Choosing moments to bound the energy of a 10-site piece of the triangular lattice in the Hubbard model

The sites, with one orbital each, lie on a triangular grid:

 1   2   3
       4   5   6
             7   8   9
                  10

The 14 nearest-neighbour bonds are 1–2–…–10, 2–4, 3–5, 5–7, 6–8 and 8–10. The Hamiltonian is H = −t Σ hᵢⱼ + U Σ nᵢ↑nᵢ↓, where hᵢⱼ = Σσ (c†ᵢσ cⱼσ + h.c.) hops along a bond. Here t = 1 and U = 8, so energies are in units of t.

E₀ is the lowest energy of this finite lattice model with 10 electrons. Which of 12 families of constraints raise a lower bound on it most cheaply?

Bounds are rounded outwards (lower ones down, upper ones up). Unless stated otherwise, gaps and percentages come from the printed numbers.

The one-electron levels are −3.113, −2.393, −1.390, −0.490, 0.728, 1 (three times), 1.520 and 2.138, so 10 free electrons close a shell below a gap of 0.272, at a total of −13.32. With the interaction, the best determinant found, with Sᶻ = 1, gives E₀ ≤ −2.6933, and a Lanczos vector of spin 0 over 63,504 determinants gives E₀ ≤ −3.5054. Their difference, 0.8121, serves as the correlation energy.

A ground state makes the matrix ⟨A†B⟩ positive semidefinite for A, B in any list of operators, and has ⟨A†(Σnᵢ − 10)⟩ = 0, so the least ⟨H⟩ under these conditions is a lower bound. The first list has 1, cᵢσ, nᵢ, nᵢ↑nᵢ↓, cᵢ↑cᵢ↓, the spins Sᵢ and their adjoints. Averaging over spin rotations and the eight permutations of the sites that preserve H leaves 179 unknown moments, and the bound is −12.7593. No state has the optimal moments found. They make site 2 empty, single and double with probabilities p₀ = 0.000, p₁ = 1.000 and p₂ = 0.000, for which Cauchy–Schwarz limits √(⟨h₁₂⟩² + ⟨h₂₃⟩² + ⟨h₂₄⟩²) to √(8p₁)(√p₀ + √p₂) = 0.00, yet they have √(1.651² + 0.701² + 0.701²) = 1.93.

At site 2 the equations of motion are
  [c₂↑, H] = −c₁↑ − c₃↑ − c₄↑ + 8n₂↓c₂↑,
  [n₂↓c₂↑, H] = 8n₂↓c₂↑ − (n₂↓c₁↑ − S⁻₂c₁↓ + c†₁↓c₂↑c₂↓) − (n₂↓c₃↑ − S⁻₂c₃↓ + c†₃↓c₂↑c₂↓) − (n₂↓c₄↑ − S⁻₂c₄↓ + c†₄↓c₂↑c₂↓).
They suggest some of these 12 candidates, each taken together with adjoints, spin-rotated images and i ↔ j:
- Hubbard operators: nᵢ↓cᵢ↑ on the 10 sites
- spin-flip hops: c†ᵢ↑cⱼ↓ on the 14 bonds
- triplet pairs: cᵢ↑cⱼ↑ on the 14 bonds
- spin-dressed electrons: Sᶻᵢcⱼ↑ + S⁻ᵢcⱼ↓ on the 14 bonds
- charge-dressed electrons: nᵢcⱼ↑ on the 14 bonds
- pair-dressed holes: c†ⱼ↓cᵢ↑cᵢ↓ on the 14 bonds
- electron triples: cᵢ↑cᵢ↓cⱼ↑ on the 14 bonds
- assisted hops: Σσ (nᵢ,−σ − ½)c†ᵢσ cⱼσ on the 14 bonds
- distant spin dressings: Sᶻᵢcₖ↑ + S⁻ᵢcₖ↓ on the 12 pairs i, k two bonds apart
- distant charge dressings: nᵢcₖ↑ on the 12 pairs i, k two bonds apart
- two-site density matrices: ρ ⪰ 0 on the 14 bonds
- four-site density matrices: ρ ⪰ 0 on the 25 connected sets of four

Each round tries every candidate left. The table gives the share of the remaining gap that it closes, and in brackets the moments that it adds. Of those that close at least 2% and a third of the round's largest share, the best per added moment is kept. A row ends when its family is kept, and too large means over 3500 moments. We stop after six rounds. Figures for sets whose bounds aren't printed use unrounded values.

candidate | round 1 | round 2 | round 3 | round 4 | round 5 | round 6
Hubbard operators | 78% (69) | 66% (45)
spin-flip hops | 1% (138) | 16% (123) | 2% (123) | 4% (103) | <0.1% (90) | 0% (60)
triplet pairs | 0% (27) | 3% (27) | 0% (27) | 0% (27) | 0% (27) | 0% (12)
spin-dressed electrons | 0% (234) | 27% (210) | 73% (283)
charge-dressed electrons | 68% (229) | 38% (205) | 12% (278) | 9% (425) | 9% (526) | 18% (673)
pair-dressed holes | 50% (215) | 7% (200) | 12% (288) | 11% (431) | 13% (525)
electron triples | 0% (185) | 8% (167) | 3% (167) | 0.1% (152) | 0% (152) | 4% (73)
assisted hops | 68% (479) | 45% (455) | 17% (450) | 0.1% (435) | 0.1% (435) | 1% (380)
distant spin dressings | 0% (141) | 15% (141) | 7% (186) | 38% (314)
distant charge dressings | 6% (141) | 1% (141) | 1% (186) | 1% (344) | 3% (392) | 4% (519)
two-site density matrices | 52% (24)
four-site density matrices | too large | too large | too large | too large | too large | too large

round | added | moments | largest block | seconds for the kept set | E₀ ≥ | gap/correlation energy
1 | two-site density matrices | 203 | 14 | 0.09 | −7.9850 | 552%
2 | Hubbard operators | 248 | 14 | 0.2 | −5.0292 | 188%
3 | spin-dressed electrons | 531 | 29 | 0.3 | −3.9189 | 51%
4 | distant spin dressings | 845 | 39 | 0.7 | −3.7621 | 32%
5 | pair-dressed holes | 1370 | 54 | 2.1 | −3.7278 | 27%
6 | charge-dressed electrons | 2043 | 69 | 4.8 | −3.6869 | 22%

The spin-dressed electrons work together with the two-site density matrices: they raise the bound by under 0.001 in round 1, but by 1.228 in round 2. Once the two-site density matrices are in, the gain from pair-dressed holes falls from 4.629 to 0.308. Leaving one family out of the final set multiplies its gap by 1.00 (two-site density matrices), 6.3 (Hubbard operators), 4.5 (spin-dressed electrons), 1.71 (distant spin dressings), 1.28 (pair-dressed holes) and 1.23 (charge-dressed electrons).

Here are some uncertified moments of the optima found, beside the symmetry-averaged trial state's. Some spin correlations are left out.

moment | round 1 | round 2 | round 6 | trial state
⟨n₁⟩ | 1.003 | 0.999 | 1.002 | 1.005
⟨n₂⟩ | 1.001 | 1.004 | 1.005 | 1.014
⟨n₃⟩ | 0.998 | 0.997 | 0.997 | 0.980
⟨n₅⟩ | 1.001 | 1.004 | 0.997 | 1.000
⟨n₆⟩ | 0.998 | 1.000 | 1.006 | 1.021
⟨n₈⟩ | 1.001 | 0.997 | 1.002 | 1.000
⟨n₉⟩ | 1.001 | 1.000 | 0.993 | 0.989
⟨n₁↑n₁↓⟩ | 0.047 | 0.023 | 0.026 | 0.031
⟨n₂↑n₂↓⟩ | 0.051 | 0.050 | 0.048 | 0.047
⟨n₃↑n₃↓⟩ | 0.050 | 0.047 | 0.040 | 0.032
⟨n₅↑n₅↓⟩ | 0.051 | 0.050 | 0.052 | 0.047
⟨n₆↑n₆↓⟩ | 0.049 | 0.053 | 0.044 | 0.047
⟨n₈↑n₈↓⟩ | 0.051 | 0.049 | 0.050 | 0.047
⟨n₉↑n₉↓⟩ | 0.051 | 0.036 | 0.031 | 0.029
⟨h₁₂⟩ | 1.140 | 0.824 | 0.788 | 0.897
⟨h₂₃⟩ | 0.923 | 0.564 | 0.402 | 0.241
⟨h₃₄⟩ | 0.588 | 0.655 | 0.517 | 0.902
⟨h₃₅⟩ | 0.897 | 0.565 | 0.464 | 0.247
⟨h₅₆⟩ | 0.876 | 0.568 | 0.491 | 0.597
⟨h₆₇⟩ | 0.605 | 0.639 | 0.366 | 0.042
⟨h₆₈⟩ | 0.919 | 0.612 | 0.514 | 0.597
⟨S₁·S₂⟩ | – | – | −0.570 | −0.687
⟨S₂·S₃⟩ | – | – | −0.151 | −0.002
⟨S₃·S₄⟩ | – | – | −0.290 | −0.664
⟨S₃·S₅⟩ | – | – | −0.211 | −0.003
⟨S₅·S₆⟩ | – | – | −0.258 | −0.441
⟨S₆·S₇⟩ | – | – | −0.131 | 0.214

With the multipliers checked in interval arithmetic, the families kept give −3.6869 ≤ E₀ ≤ −3.5054. For other values of U, here is the bracket with the first list and Hubbard operators, and the share of it that one more family closes. Families that would need 1800 moments or more in the original model are left out.

U | −8 | −2 | 1 | 2 | 4 | 16
E₀ ≤ | −44.139 | −19.502 | −10.757 | −8.821 | −6.085 | −1.839
E₀ ≥ | −45.538 | −20.197 | −11.381 | −10.015 | −7.996 | −3.237
spin-flip hops | <0.1% | 0% | 0% | 0% | 0% | 0%
triplet pairs | 0% | 0% | 0% | 0% | 0% | 0%
spin-dressed electrons | 26% | 48% | 75% | 76% | 75% | 84%
charge-dressed electrons | 62% | 63% | 34% | 27% | 23% | 17%
pair-dressed holes | 26% | 26% | 21% | 18% | 14% | 7%
electron triples | 0% | 0% | 0% | 0% | 0% | 0%
assisted hops | 37% | 24% | 18% | 22% | 26% | 38%
distant spin dressings | 1% | 6% | 8% | 6% | 8% | 6%
distant charge dressings | 3% | 5% | 3% | 1% | 1% | 0.1%
two-site density matrices | 27% | 28% | 29% | 27% | 24% | 26%